Weighted clusters for the mixed-spin (1/2, 1) Heisenberg model on the bilayer triakis triangular lattice, J = (1, 1, 1, 1)

Spins 1/2 (A sites) and 1 (B sites) sit on the infinite bilayer triakis triangular lattice. Its 2D cell has six sites (A1, A2, B1 to B4), and A1(1,0) is A1 shifted by (1,0) cells. Each cell's 21 bonds form four symmetry classes:
class 1, J₁ = 1: A1–A1(1,0), A1–A1(0,1), A1–A1(1,−1), A2–A2(1,0), A2–A2(0,1), A2–A2(1,−1) (in a layer, making separate nets)
class 2, J₂ = 1: A1–B1, A1–B1(0,−1), A1–B1(1,−1), A1–B3, A1–B3(−1,0), A1–B3(0,−1), A2–B2, A2–B2(0,−1), A2–B2(1,−1), A2–B4, A2–B4(−1,0), A2–B4(0,−1) (in a layer, making separate nets)
class 3, J₃ = 1: A1–A2 (rungs, making dimers)
class 4, J₄ = 1: B1–B2, B3–B4 (rungs, making dimers)
H = Σ J Sᵢ·Sⱼ counts each bond once, with ħ = 1. Bound the ground-state energy per site, e.

Bounds are rounded outwards (lower ones down, upper ones up). Unless stated otherwise, gaps and percentages come from the printed numbers.

Let c₁, c₂, c₃, c₄ be the means of ⟨S·S⟩ over each class. Then e = c₁ + 2c₂ + (1/6)c₃ + (1/3)c₄. Adding angular momenta shows c₃ ≥ −3/4 on a bond, 3c₂ + c₄ ≥ −7/2 on a four-arm star (B1, A1, A1(0,1), A1(−1,1), B2) and 3c₁ + 3c₂ ≥ −7/4 on a tetrahedron (A1, A1(1,0), A1(0,1), B3). Multiplying by 1/6, 1/3 and 1/3 and summing gives e ≥ −1.8750.

Any state bounds e from above. These repeat a unit along the given cell vectors, perhaps with commuting or disjoint gates on top, so that interval arithmetic can evaluate them on the infinite lattice.
optimized unit | repeated by | e ≤
six unentangled spins | (1,0) (0,1) | −1.125 + 10⁻⁶
six spins with 21 commuting gates exp(−iθSᶻSᶻ), one a bond, in local axes | (1,0) (0,1) | −1.3555
one 12-site, one 10-site and one 2-site cluster | (2,0) (0,2) | −1.3075
one 12-site, one 10-site and one 2-site cluster joined by two 4-site and two 3-site gates | (2,−2) (1,1) | −1.3452

For Anderson's cluster bound, spread one cell's total couplings, 6 for c₁, 12 for c₂, 1 for c₃ and 2 for c₄, over the matching terms in a cluster, to make an operator W. Averaged over its symmetry copies, ⟨W⟩ = 6e in the ground state, so e ≥ λ/6 for its lowest eigenvalue λ. The weights can be tuned, and other terms added with weights that cancel over equivalent places, since neither changes that average. These are five of 28 clusters tried with tuned weights, each the best trade-off of bound and simplicity in its size range, except III, picked as a weaker contrast:
I, B1 with its four neighbours and one further site: B1, A1, B2, A1(0,1), A1(−1,1), A2
II, B1 with its four neighbours and three further sites: B1, A1, B2, A1(0,1), A1(−1,1), B3(−1,1), A2(0,1), A2(−1,1)
III, a class-4 bond with its six neighbours: B1, B2, A1, A2, A1(0,1), A2(0,1), A1(−1,1), A2(−1,1)
IV, B1 with its four neighbours and six further sites: B1, A1, B2, A1(0,1), A1(−1,1), A2, A2(0,1), A2(−1,1), A1(−1,2), B3, B3(−1,0)
V, B1 with its four neighbours and seven further sites: B1, A1, B2, A1(0,1), A1(−1,1), A2, A2(0,1), A2(−1,1), B3(−1,1), A1(−1,2), B3, B3(−1,0)

The table has certified lower bounds on e, with the number of free weights in brackets. The gap is from a row's best bound to the best trial state's energy, relative to that energy's magnitude, 1.3555.
cluster | sites | bonds by class | equal weights | tuned weights | added pair terms | added four-site terms | gap | seconds
I | 6 | 3+4+1+1 | −1.7727 | −1.7229 (3) | −1.7229 (5) | −1.7229 (10) | 27% | 0.1
II | 8 | 4+7+2+1 | −1.7476 | −1.6690 (5) | −1.6387 (9) | −1.6381 (48) | 21% | 0.6
III | 8 | 6+6+3+1 | −1.7229 | none free | none free | none free | 27% | <0.1
IV | 11 | 8+10+3+1 | −1.7367 | −1.5693 (10) | −1.5555 (20) | not run | 15% | 3
V | 12 | 8+13+3+1 | −1.6437 | −1.5564 (12) | −1.5474 (31) | not run | 14% | 21
On V, tuned weights close 30% of the gap from −1.6437 and added pair terms 3.1%.

Number the sites of V from 1 to 12. Each row's terms share its weight evenly.
for | terms | equal weight | mean in a ground state of that W | tuned weight
c₁ | 2–4, 2–5 | 1.5 | 0.196 | 2.57
c₁ | 4–5 | 0.75 | 0.148 | 1.24
c₁ | 4–10, 5–10 | 1.5 | 0.145 | 0.16
c₁ | 6–7, 6–8 | 1.5 | −0.001 | 1.35
c₁ | 7–8 | 0.75 | −0.742 | 0.68
c₂ | 1–2 | 12/13 | −0.480 | 1.73
c₂ | 1–4, 1–5 | 24/13 | −0.452 | 3.57
c₂ | 2–11, 2–12 | 24/13 | −0.665 | 1.27
c₂ | 3–6 | 12/13 | −0.725 | 0.86
c₂ | 3–7, 3–8 | 24/13 | −0.001 | 1.71
c₂ | 4–9, 5–9 | 24/13 | −0.505 | 1.41
c₂ | 4–11, 5–12 | 24/13 | −0.777 | 1.39
c₂ | 9–10 | 12/13 | −0.995 | 0.06
c₃ | 2–6 | 1/3 | −0.251 | 0.3
c₃ | 4–7, 5–8 | 2/3 | −0.045 | 0.7
c₄ | 1–3 | 2 | −1.676 | 2
Equal weights let c₂ be −0.995 on 9–10 but −0.001 on the equivalent 3–7. Tuning gives these two terms the weights 0.060 and 0.86, and both means become −0.620 in a mixture of the tuned W's lowest states. For total Sᶻ = 1/2, 3/2, 5/2, 7/2, 9/2, W's lowest levels are −9.3382, −9.3382, −9.3382, −9.3348, −7.5369, and no other sector goes below the least of them. With these rounded weights, interval Cholesky factorization proves W ≥ −9.3383, so e ≥ −1.5564.

That optimum still tells apart operators that the lattice makes equivalent. Added terms equalize the sets (a), (b) and (c) in turn, each the best of up to four tried, using seven of the 19 further free weights.
set | added terms | mean just before its turn | weight
(a) | S·S on 3–10 | 0.361 | −1.35
(a) | S·S on 6–9 | 0.395 | 0.52
(a) | S·S on 7–12, 8–11 | 0.401 | 0.83
(b) | S·S on 1–10 | −0.387 | −0.87
(b) | S·S on 2–9 | −0.333 | 0.34
(b) | S·S on 4–12, 5–11 | −0.327 | 0.53
(c) | S·S on 2–7, 2–8 | −0.181 | 0.22
(c) | S·S on 4–6, 5–6 | −0.178 | 0.24
(c) | S·S on 4–8, 5–7 | −0.179 | 0.25
(c) | S·S on 7–10, 8–10 | −0.303 | −0.71
The 16 earlier weights are now 4.01, 2.04, −0.78, 0.42, 0.31, 1.78, 3.39, 1.49, 0.82, 1.85, 1.33, 1.27, 0.07, 0.41, 0.59, 2. With this rounding, W ≥ −9.2943, so e ≥ −1.5491, a gain of 0.0073. With unrounded weights, the three steps bring 9%, 21% and 71% of the gain (101% in all, owing to rounding). The table's −1.5474 comes from a separate certificate, with all 31 free weights tuned to seven decimals.

The best lower bound is the table's entry for V with added pair terms, whose certificate isn't printed. So −1.5474 ≤ e ≤ −1.3555, which is 0.2305 to 0.4224 below the unentangled state's −1.125.
uncertified mean | optimum of cluster V | best trial state | difference × coefficient in e
c₁ | 0.2002 | 0.2065 | 0.0063
c₂ | −0.6154 | −0.5407 | 0.1494
c₃ | −0.2828 | −0.2521 | 0.0051
c₄ | −1.4090 | −1.3155 | 0.0312
The last column adds up to 0.1920, which differs from cluster V's gap of 0.1919 owing to rounding.

Retuning cluster IV, without added terms, at other values of J₄ gives these bounds, beside its uncertified means:
J₄ | e ≥ | c₁ | c₂ | c₃ | c₄
0.25 | −1.2367 | 0.19 | −0.64 | −0.23 | −1.21
0.5 | −1.3417 | 0.19 | −0.64 | −0.24 | −1.31
0.75 | −1.4533 | 0.20 | −0.63 | −0.25 | −1.37
1.25 | −1.6888 | 0.21 | −0.62 | −0.29 | −1.45
1.5 | −1.8115 | 0.21 | −0.61 | −0.31 | −1.49
2 | −2.0655 | 0.20 | −0.58 | −0.36 | −1.56
Used as a trial state at another J₄, the original ground state has energy e + ((1/3)c₄)(J₄ − 1), which can't be below that row's bound. Since e ≤ −1.3555, J₄ = 0.25 gives c₄ ≤ (−1.2367 + 1.3555)/(−0.25) ≤ −0.475.